Pairing of 7 active neutrons in orbits of a spherical Nilsson potential: quasi-spin bounds

Above a frozen core, the model keeps four levels (0g7/2, 2s1/2, 1d3/2, 0h11/2) at ε = 0, 1, 1.4, 2.5 MeV, with room for 4, 1, 2, 6 time-reversed pairs. Of the 7 neutrons, one in 0h11/2 stays unpaired (seniority 1), and its fixed energy 2.5 is left out. With p_j pairs in level j, and S₊ = Σ S_j₊ creating a pair in any state,
H = 2 p₂ + 2.8 p₃ + 5 p₄ − G S₊S₋, G = 1 MeV.
Bound the lowest energy E in this sector.

Bounds are rounded outwards (lower ones down, upper ones up), and the terms that go into them to the safe side. Gaps come from the printed numbers, unless stated otherwise.

Blocking leaves Ω = 4, 1, 2, 5 places for 3 pairs. The levels are quasi-spins 2, 1/2, 1, 5/2, with S_j₊S_j₋ = p_j(Ω_j − p_j + 1). The Fermi sea p = (3, 0, 0, 0) gives E ≤ 0 − 1·(3·2) = −6. The total quasi-spin is ≤ 6, so its Casimir gives S₊S₋ ≤ 3·10 = 30 and E ≥ 0 − 1·30 = −30. The state φ that attains 30 fills each level to 1/4, and has energy (1/4)·32.6 − 30 ≤ −21.85.

Cauchy–Schwarz. With weights w = 0.34, 0.1, 0.19, 0.37 of sum 1, S₊S₋ ≤ Σ S_j₊S_j₋/w_j, so H ≥ Σ f_j(p_j) with convex f_j:
f₁ = −(1/0.34) p(5 − p), increments −11.76, −5.88, 0, 5.88
f₂ = 2 p − (1/0.1) p(2 − p), increments −8.00
f₃ = 2.8 p − (1/0.19) p(3 − p), increments −7.73, 2.80
f₄ = 5 p − (1/0.37) p(6 − p), increments −8.51, −3.11, 2.30, 7.70, 13.11
The 3 smallest increments end at −8.00 (next: −7.73) and give p = (1, 1, 0, 1), so E ≥ −11.765 − 8 + 0 − 8.514 ≥ −28.28.

Pair vibrations (RPA). Close the lowest level, with four pairs and energy 0. Let b = S_j₋/√Ω_j above and S_j₊/√Ω_j below. Then b†b is at most the number of excitations and [b, b†] ≤ 1, so Bogoliubov's sum of squares for true bosons, if stable, still bounds H from below. Give the bosons the coupling 0.13, and bound the other 0.87 of G by the Casimir. The modes solve
4/z + 1/(2 − z) + 2/(2.8 − z) + 5/(5 − z) = 1/0.13.
At z = 0.881 the left side is at most 4.541 + 0.894 + 1.043 + 1.214 < 1/0.13, so this chemical potential is stable, and the root below that is ≤ 0.881. Its shift from the closed level gives the zero-point energy, and the missing pair counts at the chemical potential, so E ≥ 0 − 0.881 − (0.881 − 0) − 0.87·30 ≥ −27.87.

Two-level pieces. Write H as a sum of three pieces, each with one step of the spectrum and a share of G, so that E is at least the sum of their minima. With q pairs above level k, a piece is tridiagonal in q, for two quasi-spins that Perron–Frobenius makes maximal.
k | piece | quasi-spins | q | lowest ≥
1 | 2 q − 0.41 S₊S₋ | 2, 4 | 0 to 3 | −8.775
2 | 0.8 q − 0.17 S₊S₋ | 5/2, 7/2 | 0 to 3 | −3.893
3 | 2.2 q − 0.42 S₊S₋ | 7/2, 5/2 | 0 to 3 | −10.390
Piece 1 has diagonal (−2.46, −3.74, −3.38, −1.38) and off-diagonal −0.41·(√48, √84, √72). Shifted by 8.775, its pivots are 6.32, 3.76, 1.64, 0.00083 > 0.
Piece 2 has diagonal (−1.53, −1.75, −1.29, −0.15) and off-diagonal −0.17·(√63, √96, √75). Shifted by 3.893, its pivots are 2.36, 1.37, 0.582, 0.016 > 0.
Piece 3 has diagonal (−6.3, −4.94, −1.9, 2.82) and off-diagonal −0.42·(√75, √96, √63). Shifted by 10.390, its pivots are 4.09, 2.22, 0.846, 0.068 > 0.
Summing all three, E ≥ −23.058.

Barta. No off-diagonal element of H is positive, so E is at least the least local energy Hψ/ψ of any ψ > 0. With the amplitude Π x_j^p_j on each placement of the 3 pairs, Hψ/ψ = Σ 2ε_j p_j − G[3 + (Σ p_j/x_j)(Σ (Ω_j − p_j) x_j)]. For x = 1, 0.823, 0.778, 0.659, the five lowest of the 15 fillings p and the highest are
(0, 0, 0, 3): 15 − 1·(3 + 4.5524·7.697) ≥ −23.040
(2, 1, 0, 0): 2 − 1·(3 + 3.2151·6.851) ≥ −23.027
(3, 0, 0, 0): 0 − 1·(3 + 3·6.674) ≥ −23.022
(0, 1, 2, 0): 7.6 − 1·(3 + 3.7858·7.295) ≥ −23.018
(0, 1, 0, 2): 12 − 1·(3 + 4.25·7.533) ≥ −23.016
(2, 0, 0, 1): 5 − 1·(3 + 3.51746·7.015) ≥ −22.675
So E ≥ −23.040.

The projected BCS state (S₁₊ + 0.83 S₂₊ + 0.78 S₃₊ + 0.66 S₄₊)³|blocked⟩/3! has a squared norm of about 64.9, the t³ coefficient of (1 + t)⁴ (1 + 0.6889 t) (1 + 0.6084 t)² (1 + 0.4356 t)⁵. It has ⟨p⟩ ≈ 1.39, 0.260, 0.470, 0.882 and, from unrounded values, Σ 2ε_j⟨p_j⟩ ≤ 6.24514 and ⟨S₊S₋⟩ ≥ 29.05959, so E ≤ 6.24514 − 1·29.05959 ≤ −22.8144. Barta's least and greatest local energies Hψ/ψ for a converged ψ > 0 (15 components, 20 ms) give −22.8153 ≤ E ≤ −22.8152, with ⟨p⟩ ≈ 1.39, 0.263, 0.470, 0.875. That upper bound is a gain of 16.8152 MeV on the sea, of which this projected state misses 0.0048%.

The column G = 1 gives the gap from each lower bound above to −22.8152, as a share of that gain. The other two use their own gains, and retuned, unrounded bounds.
method | G = 0.25 | G = 1 | G = 4 | time
Casimir | 328% | 43% | 9.0% | <1 ms
Cauchy–Schwarz | 31% | 32% | 26% | 30 ms
bosons | 134% | 30% | 6.5% | 50 ms
two-level pieces | 36% | 1.4% | 0.069% | 20 ms
Barta | 27% | 1.3% | 0.061% | 20 ms